Is the ground state in a magnetic field rotationally symmetric?

(a) A particle in the plane has H = −∇² − BL + B²r²/4 + v, with L its angular momentum, B = 2 and v = 2r⁴ − 16r². Let E(m) be its lowest energy with L = m. Without a field the ground state has m = 0. Prove or refute that it still has.
(b) As in (a), with B = 10.

Bounds are rounded outwards (lower ones down, upper ones up). Differences and percentages come from the rounded numbers as printed.

(a) For ψ = rᵐe^(imθ)f(r) with m ≥ 0, f is a radial function in 2m + 2 dimensions with V = v + B²r²/4 − mB, and E(−m) = E(m) + 2mB.

For m = 3, V = 2r⁴ − 15r² − 6. Take f = φ = r⁷ e^(−3r²/2), so that f′/φ = 7/r − 3r. Averaging over the normalized φ², ⟨rⁿ⁺²⟩/⟨rⁿ⟩ = (n + 22)/6, so ⟨1/r²⟩ = 3/10, ⟨r²⟩ = 11/3 and ⟨r⁴⟩ = 44/3. Then
  kinetic = ⟨9r² − 42 + 49/r²⟩ = 33 − 42 + 147/10 = 57/10
  potential = ⟨2r⁴ − 15r² − 6⟩ = 88/3 − 55 − 6 = −95/3
and E(3) ≤ 57/10 − 95/3 = −779/30 < −25.96.

For m = 0, V = 2r⁴ − 15r². For real W(r), integrating ‖ψ′ + Wψ‖² by parts gives H = A†A + U, with A = d/dr + W and U = V + div W − W², where div W = W′ + W/r (it is enough to treat ψ that vanish near r = 0). As A†A ≥ 0, E(0) ≥ inf U, and a number lies under U if the difference can be written with no negative term. With W = br² + ar, U = (2 − b²)r⁴ − 2abr³ − (a² + 15)r² + 3br + 2a, and inf U is largest near a = −2.44 and b = 1.41. For W = 7r²/5 − 12r/5,
  div W = 21r/5 − 24/5 and W² = 49r⁴/25 − 168r³/25 + 144r²/25
  U = r⁴/25 + 168r³/25 − 519r²/25 + 21r/5 − 24/5
  U + 51/2 = r(r − 2)²(r/25 + 172/25) + (33/5)(r − 53/30)² + 151/1500 ≥ 0
so E(0) ≥ −51/2 = −25.5.

So the claim is false. Uncertified, the levels for m = 0 to 5 are −22.870, −24.550, −25.614, −26.109, −26.090 and −25.609. The proved E(0) − E(3) ≥ −25.5 + 25.96 = 0.46 is 14% of the numerical difference.

(b) For m = 5, V = 2r⁴ + 9r² − 50. Take f = φ = e^(−2r²), so that f′/φ = −4r. Averaging over the normalized φ², ⟨rⁿ⁺²⟩/⟨rⁿ⟩ = (n + 12)/8, so ⟨r²⟩ = 3/2 and ⟨r⁴⟩ = 21/8. Then
  kinetic = ⟨16r²⟩ = 24
  potential = ⟨2r⁴ + 9r² − 50⟩ = 21/4 + 27/2 − 50 = −125/4
and E(5) ≤ 24 − 125/4 = −29/4 = −7.25.

For m = 0, V = 2r⁴ + 9r². With W = ar, U = 2r⁴ + (9 − a²)r² + 2a, and inf U is largest near a = 3.20. For W = 13r/4,
  div W = 13/2 and W² = 169r²/16
  U = 2r⁴ − 25r²/16 + 13/2
  U − 37/6 = 2r⁴ − 25r²/16 + 1/3 = 2(r² − 25/64)² + 173/6144 ≥ 0
so E(0) ≥ 37/6 > 6.16.

So the claim is false. Uncertified, the levels for m = 0 to 5 are 6.389, 3.112, 0.132, −2.580, −5.046 and −7.286. The proved E(0) − E(5) ≥ 6.16 + 7.25 = 13.41 is 98% of the numerical difference.